The quadrupole polarizability of a two-scale Coulomb well, in three dimensions

One particle moves in the 3D continuum with H = −½∇² + V and V = −1/(4r) + [15/32 − 3/(4r)]/[1 + (1/4) exp(3r/4)]. The positive function ψ = exp(−r) + (1/4) exp(−r/4) solves Hψ = Eψ with E = −1/32, and so is the ground state. For W = r² P₂(cos θ), bound α = 2⟨Wψ|(H − E)⁻¹|Wψ⟩/⟨ψ|ψ⟩ from both sides, using only averages in ψ. Bounds are rounded outwards. Widths are taken from the printed bounds; other table entries, intermediate steps and diagnostics use unrounded values.

As an exception, percentages come from the printed numbers.

The density ψ² has ⟨r²⟩ = 658527/22025, ⟨r³⟩ ≈ 282.408, ⟨r⁴⟩ ≈ 3315.05, ⟨r⁵⟩ ≈ 46017.3 and ⟨r⁶⟩ ≈ 733839. With u = rψ′/ψ, ⟨u²r²⟩ ≈ 218.218, ⟨u²r³⟩ ≈ 2931.55 and ⟨u²r⁴⟩ ≈ 46194.8, and by parts ⟨2urᵏ⟩ = −(k + 3)⟨rᵏ⟩. The angular factor Y = P₂(cos θ) has mean square 1/5, and −r²∇²Y = 6Y.

For a trial response Fψ, the energy above E is ½⟨|∇F|²⟩, so Hylleraas's principle reads α ≥ ⟨4FW − |∇F|²⟩. With F = f(r)Y this is (1/5)⟨4fr² − f′² − 6f²/r²⟩. The best multiple of r² gives Kirkwood's α ≥ (1/5)×6630.1²/(1317054/4405) ≈ 29400. Adding r³ gives the matrix [298.991, 3388.90; 3388.90, 49725.8] and source v = (6630.10, 92034.6), so f = 5.259 r² + 1.492 r³ and α ≥ (1/5)×172223 ≈ 34444.

From above, take any flow J that carries the induced charge, −∇·(ψ²J) = 2ψ²W. Then ⟨4FW − |∇F|²⟩ = ⟨|J|² − |J − ∇F|²⟩, so α ≤ ⟨|J|²⟩ (Thomson's principle), with no need for a gap. For J = aY r̂ + br∇Y, any a(r) fixes 6b = 2r³ + ra′ + (2 + 2u)a, and α ≤ (1/5)⟨a² + 6b²⟩. A purely angular flow gives α ≤ (2/15)⟨r⁶⟩ ≈ 97850. For a = cr, the bound is (1/30)[2.93536×10⁶ − 2×26520.4c + Bc²], with B = 4×218.218 − 15×(658527/22025) ≈ 424.4. At c ≈ 62.49 it is α ≤ 42610. Two terms have B = [424.384, 4948.38; 4948.38, 72067.3] and the source 4v, so a = 14.69 r + 4.100 r² and α ≤ 34552.

With n terms on each side (powers 2, 3, 4, 5, … in f, and one lower in a):
n | ms | α ≥ | α ≤ | width/α
1 | 1 | 29400 | 42700 | 39%
2 | 2 | 34440 | 34560 | 0.35%
3 | 4 | 34481 | 34541 | 0.17%
4 | 6 | 34498 | 34528 | 0.087%
6 | 18 | 34504.8 | 34511.0 | 0.018%
8 | 30 | 34505.0 | 34507.6 | 0.0075%
12 | 74 | 34505.9 | 34507.0 | 0.0032%

Before rounding, the width is exactly ⟨|J − ∇F|²⟩. The flow accounts for 62% of it at n = 1 and 45% at n = 2. Kirkwood's value, 29404.5, is 15% too low. Read backwards with the last row, Unsöld's α ≤ 2⟨W²⟩/Δ limits the gap Δ from E to this channel's spectrum to at most 0.03843, which says less than the continuum's threshold, 1/32 above E.